Ising model on the A15 lattice, with J₁, J₂, J₃ and J₄

The infinite A15 lattice has sites (0,0,0), (2,2,2) of type A and (0,2,−1), (2,−1,0), (2,1,0), (0,2,1), (−1,0,2), (1,0,2) of type B, repeated with periods (4,0,0), (0,4,0) and (0,0,4), with metric R² = x² + y² + z². Each site has a spin σ = ±1, and H = Σ J σᵢσⱼ, counting each pair once, with couplings labelled by symmetry class.

class | R² | example | pairs per site
1 | 4 | (2,−1,0) to (2,1,0), B–B | 3/4
2 | 5 | (0,0,0) to (2,1,0), A–B | 3
3 | 6 | (2,1,0) to (0,2,1), B–B | 3
4 | 12 | (0,0,0) to (2,2,2), A–A | 1

Bound the ground-state energy per site, E₀, for (J₁, J₂, J₃, J₄) = (5, −2, 4, 1), (3, 3, 2, 1), (5, −2, 3, −1) and (4, −2, 2, −1).

With spatial averages C = ⟨σᵢσⱼ⟩, the energy per site is E = (3/4)J₁C₁ + 3J₂C₂ + 3J₃C₃ + J₄C₄. An inequality that holds in every state of a small cluster can be averaged over all the cluster's symmetry images. That makes it a linear constraint on these moments in any configuration, periodic or not. Below, a, b, c, … are the values on a cluster's sites, in order, and brackets give the classes of their pairs. Each step adds a constraint that the last optimum violates, and minimizes E again. The steps were picked from a wider search, with the final certificate known.

For (5, −2, 4, 1), E = (15/4)C₁ − 6C₂ + 12C₃ + C₄. Term by term, E ≥ −91/4 at the moments (C₁, C₂, C₃, C₄) = (−1, 1, −1, −1).
On the equilateral triangle a (2,1,0), b (0,2,1), c (1,0,2) [all pairs in class 3], ⟨(a+b+c)²⟩ = 3 + 6C₃ ≥ 1, as the sum is odd, so L₁ = 1 + 3C₃ ≥ 0. It was −2 at the last optimum; now linear programming gives E ≥ −59/4 at (−1, 1, −1/3, −1).
On the triangle a (2,−1,0), b (0,0,0), c (2,1,0) [ac in class 1; ab, bc in 2], (a−b+c)² ≥ 1 gives L₂ = 1 + C₁ − 2C₂ ≥ 0. It was −2; now E ≥ −35/4 at (−1, 0, −1/3, −1).
On (2,−1,0), (2,1,0), (1,0,2) [ab in 1; ac, bc in 3], (a+b+c)² ≥ 1 gives L₃ = 1 + C₁ + 2C₃ ≥ 0. It was −2/3; now E ≥ −33/4 at (−1/3, 1/3, −1/3, −1).
On (0,0,0), (2,1,0), (2,2,2) [ab, bc in 2; ac in 4], (a−b+c)² ≥ 1 gives L₄ = 1 − 2C₂ + C₄ ≥ 0. It was −2/3; now E ≥ −91/12 at (−1/3, 1/3, −1/3, −1/3).
On a (0,0,0), b (2,1,0), c (0,2,1), d (1,0,2), e (2,2,2) [ab, ac, ad, be, ce, de in 2; bc, bd, cd in 3; ae in 4], ⟨(b+c+d−a−e)²⟩ = 5 − 12C₂ + 6C₃ + 2C₄ ≥ 1, so L₅ = 2 − 6C₂ + 3C₃ + C₄ ≥ 0. It was −4/3; now E ≥ −25/4 at (−1/3, 1/3, −1/3, 1).
The certificate is E + 25/4 = (1/2)L₁ + (15/4)L₃ + L₅, in which no term is negative. From above, a search of periodic cells suggests σ = −1 only at (1,0,−2), (0,2,−1), (2,−1,0), (0,2,1), (2,−2,2), (3,0,2), (2,2,2), (2,1,4), with periods (4,0,0), (0,4,4), (0,4,−4) (16-site cell). Per cell 8 of 12, 24 of 48, 32 of 48 and 16 of 16 pairs are antiparallel, and the moments are (−1/3, 0, −1/3, −1), so E₀ = −25/4.
Relative to the ordering energy (a uniformly random configuration’s energy minus this one’s), 25/4, the gap went 264%, 136%, 40%, 32%, 21%, 0, and dropping one constraint reopens it to 16% (L₁), 40% (L₃) or 21% (L₅). The simpler choice of σ = −1 only where x − y + z ≡ 1, 2 mod 4 (8-site cell) has moments (−1, 0, 0, −1), so the certificate's nonzero terms are L₁ = 1 and L₅ = 1, and it lies (1/2)·1 + 1 = 3/2 above the lower bound.

For (3, 3, 2, 1), E = (9/4)C₁ + 9C₂ + 6C₃ + C₄. With L₁ to L₅, E ≥ −51/4 at (−1/3, −1, −1/3, −1).
On (0,0,0), (2,1,0), (0,2,1) [ab, ac in 2; bc in 3], (a+b+c)² ≥ 1 gives L₆ = 1 + 2C₂ + C₃ ≥ 0. It was −4/3; now E ≥ −31/4 at (−1, −1/2, 0, −1).
On the sites of L₂, (a+b+c)² ≥ 1 gives L₇ = 1 + C₁ + 2C₂ ≥ 0. It was −1; now E ≥ −27/4 at (−1/3, −1/3, −1/3, −1).
On the sites of L₄, (a+b+c)² ≥ 1 gives L₈ = 1 + 2C₂ + C₄ ≥ 0. It was −2/3; now E ≥ −73/12 at (−1/3, −1/3, −1/3, −1/3).
On the sites of L₅, ⟨(a+b+c+d+e)²⟩ = 5 + 12C₂ + 6C₃ + 2C₄ ≥ 1, so L₉ = 2 + 6C₂ + 3C₃ + C₄ ≥ 0. It was −4/3; now E ≥ −19/4 at (−1/3, −1/3, −1/3, 1).
On a (2,−1,0), b (0,0,0), c (2,1,0), d (1,0,2), e (3,0,2), f (2,2,2) [ac, de in 1; ab, bc, bd, cf, df, ef in 2; ad, ae, cd, ce in 3; bf in 4; af, be in a further class 5, with R² = 13], ⟨(2a+2b+c+d+e−f)²⟩ = 12 + 6C₁ + 10C₂ + 12C₃ − 4C₄, so L₁₀ = 6 + 3C₁ + 5C₂ + 6C₃ − 2C₄ ≥ 0. It was −2/3; now E ≥ −433/92 at (−9/23, −7/23, −7/23, 17/23).
On a (−1,0,−2), b (1,0,−2), c (0,2,−1), d (−2,−1,0), e (2,−1,0), f (0,0,0), g (−2,1,0), k (2,1,0), l (0,2,1), m (−1,0,2), o (1,0,2), add these lines, whose means follow the arrows:
  5(dg + ek) + 4(ab + cl + mo) → 22C₁
  5(fg + fk) + 4(af + bf + cf + fl + fm + fo) + df + ef → 36C₂
  4(ac + ag + bc + bk + cg + ck + gl + gm + kl + ko + lm + lo) + 2(ad + be + dm + eo) → 56C₃
  ak + bg + go + km − (ae + bd + do + em) → 0, in a further class 6, with R² = 14
  2gk − 2de → 0, in a further class 7, with R² = 16
Over 2¹¹ states the least sum is −30, so L₁₁ = 15 + 11C₁ + 18C₂ + 28C₃ ≥ 0. It was −76/23; now E ≥ −9/2 at (−2/3, −1/6, −1/6, −1/2).
The certificate is E + 9/2 = (5/8)L₃ + (15/16)L₇ + L₉ + (1/16)L₁₁. Take σ = −1 only at (1,0,−6), (0,2,−5), (1,0,−2), (2,2,−2), (2,−1,0), (0,0,0), (2,3,0), (0,2,1), (0,6,1), (2,−6,2), (3,0,2), (0,−2,3), (0,0,4), (2,1,4), (1,0,6), (2,1,8), with periods (4,0,0), (0,4,4), (0,8,−8) (32-site cell). Per cell 20 of 24, 56 of 96, 56 of 96 and 24 of 32 pairs are antiparallel, which matches the optimum, so E₀ = −9/2.
Relative to the ordering energy, 9/2, the gap went 183%, 72%, 50%, 35%, 5.6%, 4.6%, 0, and dropping one constraint reopens it to 0.90% (L₃), 18% (L₇), 21% (L₉) or 4.6% (L₁₁). For general couplings the multipliers are (7J₁ − 14J₂ − 2J₃ + 30J₄)/8 on L₃, (9J₁ + 6J₂ − 18J₃ + 6J₄)/16 on L₇, J₄ on L₉ and (2J₂ + 2J₃ − J₁ − 6J₄)/16 on L₁₁. Varying J₂ alone, the proof holds for 5/2 ≤ J₂ ≤ 47/14.

For (5, −2, 3, −1), E = (15/4)C₁ − 6C₂ + 9C₃ − C₄. With L₁ to L₁₁, E ≥ −29/4 at (−1/3, 1/3, −1/3, 1).
On the sites of L₁₀, ⟨(2a−2b+c+d+e+f)²⟩ = 12 + 6C₁ − 10C₂ + 12C₃ − 4C₄, so L₁₂ = 6 + 3C₁ − 5C₂ + 6C₃ − 2C₄ ≥ 0. It was −2/3; now E ≥ −461/68 at (−1/3, 5/17, −1/3, 13/17).
On a (0,2,−1), b (2,−1,0), c (0,0,0), d (2,1,0), e (2,3,0), f (0,2,1), g (−1,0,2), k (1,0,2), l (3,0,2), m (2,2,2), o (0,2,3), add:
  af + bd + de + fo + gk + kl → 6C₁
  −(ac + bc + cd + cf + cg + ck + dm + em + fm + km + lm + mo) → −12C₂
  ad + ae + bk + bl + df + dk + dl + ef + fg + fk + go + ko → 12C₃
  −2cm → −2C₄
Over 2¹¹ states the least sum is −8, so L₁₃ = 4 + 3C₁ − 6C₂ + 6C₃ − C₄ ≥ 0. It was −26/17; now E ≥ −21/4 at (−1/3, 1/6, −1/3, 0).
The certificate is E + 21/4 = (1/2)L₁ + (3/4)L₃ + L₁₃. Take σ = +1 only at (1,0,−2), (0,2,−1), (2,−1,0), (0,2,1), (3,0,2), (2,1,4), with periods (4,0,0), (0,4,4), (0,4,−4) (16-site cell). Per cell 8 of 12, 24 of 48, 32 of 48 and 0 of 16 pairs are antiparallel, and the moments are (−1/3, 0, −1/3, 1), so E₀ = −21/4.
Relative to the ordering energy, 21/4, the gap went 38%, 29%, 0, and dropping one constraint reopens it to 16% (L₁), 4.6% (L₃) or 29% (L₁₃). The simpler choice of σ = −1 only where x + y − z ≡ 3 mod 4 (8-site cell) has moments (−1, 0, 0, 1), so the certificate's nonzero term is L₁ = 1, and it lies (1/2)·1 = 1/2 above the lower bound.

For (4, −2, 2, −1), E = 3C₁ − 6C₂ + 6C₃ − C₄. With L₁ to L₁₃, E ≥ −4 at (−1, 0, 0, 1).
The certificate is E + 4 = L₁₃. Take σ = −1 only where x + y − z ≡ 3 mod 4 (8-site cell). Per cell 6 of 6, 12 of 24, 12 of 24 and 0 of 8 pairs are antiparallel, which matches the optimum, so E₀ = −4.
Relative to the ordering energy, 4, dropping one constraint reopens the gap to 39% (L₁₃). In this structure (0,2,3) and its periodic copies can each change at no cost, and no two share a term, so the residual entropy is at least (1/8) ln 2 per site.

The searches whose results were kept took 0.2 s, with candidate clusters and inequalities already listed.